Lower bounds from spin-reflection positivity for an acyclic C₁₂H₁₄ hydrocarbon in the Pariser–Parr–Pople model

The molecule is C₁₂H₁₄, with the SMILES C=CC(=C)C=CC=CC(=C)C=C. Its 12 carbons, numbered in that order, have one π orbital each, and the 11 bonds are 1–2–3–4, 5–6–7–8–9–10, 11–12, 3–5 and 9–11. The Hamiltonian is H = −Σ tᵢⱼhᵢⱼ + U Σ nᵢ↑nᵢ↓ + Σ Vᵢⱼ(nᵢ − 1)(nⱼ − 1), where hᵢⱼ = Σσ (c†ᵢσ cⱼσ + h.c.) hops along a bond. The hopping tᵢⱼ is 2.2 eV on 2–3, 3–5, 6–7, 8–9 and 9–11, and 2.6 eV on the other bonds, with U = 11.13 eV. The geometry is idealized as flat, with bonds of 1.4 Å and 120° angles; 1–2–3–5, 2–3–5–6, 3–5–6–7, 5–6–7–8, 6–7–8–9, 7–8–9–11 and 8–9–11–12 are trans. The last sum has each pair of atoms once. At r Å apart, Vᵢⱼ is the Mataga–Nishimoto form U/(1 + Ur/14.4) rounded to 0.01 eV, which at the shortest distances gives 5.35 eV at 1.40 Å, 3.87 eV at 2.425 Å and 3.52 eV at 2.80 Å.

E(M) is the lowest energy of this finite lattice model with 12 π electrons and Sᶻ = M, that is, with total spin at least M. We certify these energies and the spin gap.

Bounds are rounded outwards (lower ones down, upper ones up), unless marked ≈. Differences and percentages come from the printed numbers, and errors marked < are rounded up.

Atoms 1, 3, 6, 8, 10 and 11 form one sublattice, against six in the other, and we start from half the difference, M = 0. Exchange particles and holes for the down spins, with a sign on one sublattice. A state becomes a 924×924 matrix W, indexed by the occupations a of six up electrons and b of six down holes. H acts as L(W) = TW + WT + D∘W, where T is the spinless hopping, ∘ multiplies entries, and D(a, b) = ½Σᵢⱼ Vᵢⱼ(aᵢ − bᵢ)(aⱼ − bⱼ) with Vᵢᵢ = 11.13 eV. Moving one electron from atom 1 to 2 costs D = 11.13 − 5.35 = 5.78 eV. The matrix V has no eigenvalue below 4.70 eV, so the cross term −a·Vb is minus a Gram matrix.

Replacing a Hermitian W by |W| can't raise that term and changes no other, so some lowest state has W₀ ⪰ 0 (Lieb). If W ≻ 0 and L(W) ⪰ eW, then E(0) tr(W₀W) = tr(W₀L(W)) ≥ e tr(W₀W). This matrix form of Barta's bound needs only 924×924 factorizations for 853,776 amplitudes. The Hückel levels are ±4.864, ±4.501, ±3.386, ±2.277, ±1.765 and ±1.037 eV. W = 1 has L(W) = 2T, so the lowest six give e ≈ 2×(−17.830) = −35.660 eV. The best determinant found gives −18.52798 eV and a converged Lanczos vector −21.65946 eV. Errors below are measured from the latter, as shares of the correlation energy between the two, 3.13148 eV.

The matrix exp(−βT) is a projected spin-density-wave state, and multiplying its entries by exp(−gD), a Jastrow factor, keeps it positive (β and g are in 1/eV). With tr W² = 1 and δ = 10⁻⁷ added to the diagonal, the largest e and the Rayleigh quotient bracket E(0) (a dash is below −100):

β | g = 0 | g = 0.02 | g = 0.05 | g = 0.07 | g = 0.1
0.15 | [−25.7, −14.8] | [−26.5, −13.9] | [−27.5, −12.5] | [−28.1, −11.5] | [−29.1, −10.1]
0.3 | [−68, −18.9] | [−28.5, −18.9] | [−23.7, −18.2] | [−24.5, −17.5] | [−25.6, −16.2]
0.4 | [–, −19.3] | [−63, −19.8] | [−22.9, −19.8] | [−23.2, −19.4] | [−24.4, −18.4]
0.7 | [–, −18.6] | [–, −19.8] | [−47, −20.98] | [−27.8, −21.24] | [−23.9, −20.96]
1.5 | [–, −17.7] | [–, −19.1] | [−77, −20.68] | [−55, −21.20] | [−40, −21.29]
3 | [–, −17.5] | [–, −19.0] | [−99, −20.5] | [−78, −21.12] | [−61, −21.25]

The best lower bound here, at β = 0.4 and g = 0.05, errs by 40%, and the best upper bound, at β = 1.5 and g = 0.1, by 12%. The latter state's own lower bound is worse than that of W = 1. Lanczos vectors grown from W = 1 needn't be positive, so δ is tuned for their lower bounds.

steps | least eigenvalue of W | δ | E(0) ≥ | error | E(0) ≤ | error
4 | −0.04 | 0.1 | −27.97 | 202% | −16.781 | 156%
8 | −0.02 | 0.1 | −24.57 | 93% | −20.875 | 25%
12 | −0.008 | 0.1 | −28.49 | 218% | −21.625 | 1.1%
16 | −0.002 | 0.03 | −28.73 | 226% | −21.6575 | 0.063%
24 | −2×10⁻⁵ | 10⁻⁴ | −23.07 | 45% | −21.65946 | <0.0004%

After 83 Lanczos steps, W's eigenvalues begin 0.823, 0.267, 0.234, 0.207 and 0.187, and 56 of the 924 are below 10⁻⁷. With δ = 10⁻¹⁰ it proves −21.65948 ≤ E(0) ≤ −21.65946 eV, in 11 s. Other sectors go the same way.

M | size of W | free electrons | E(M) ≥ | E(M) ≤ | E(M) − E(M − 1)
0 | 924 | −35.660 | −21.6595 | −21.6594 | –
1 | 792 | −33.586 | −20.0652 | −20.0650 | [1.5942, 1.5945]
2 | 495 | −30.056 | −17.7486 | −17.7485 | [2.3164, 2.3167]
3 | 220 | −25.502 | −15.0444 | −15.0443 | [2.7041, 2.7043]
4 | 66 | −18.730 | −10.9523 | −10.9522 | [4.0920, 4.0922]
5 | 12 | −9.728 | −5.5324 | −5.5323 | [5.4198, 5.4200]
6 | 1 | 0.000 | 0.0000 | 0.0000 | [5.5323, 5.5324]

So the ground state is a singlet, and the lowest state of higher spin is 1.5942 to 1.5945 eV above it, against 2.074 eV for free electrons.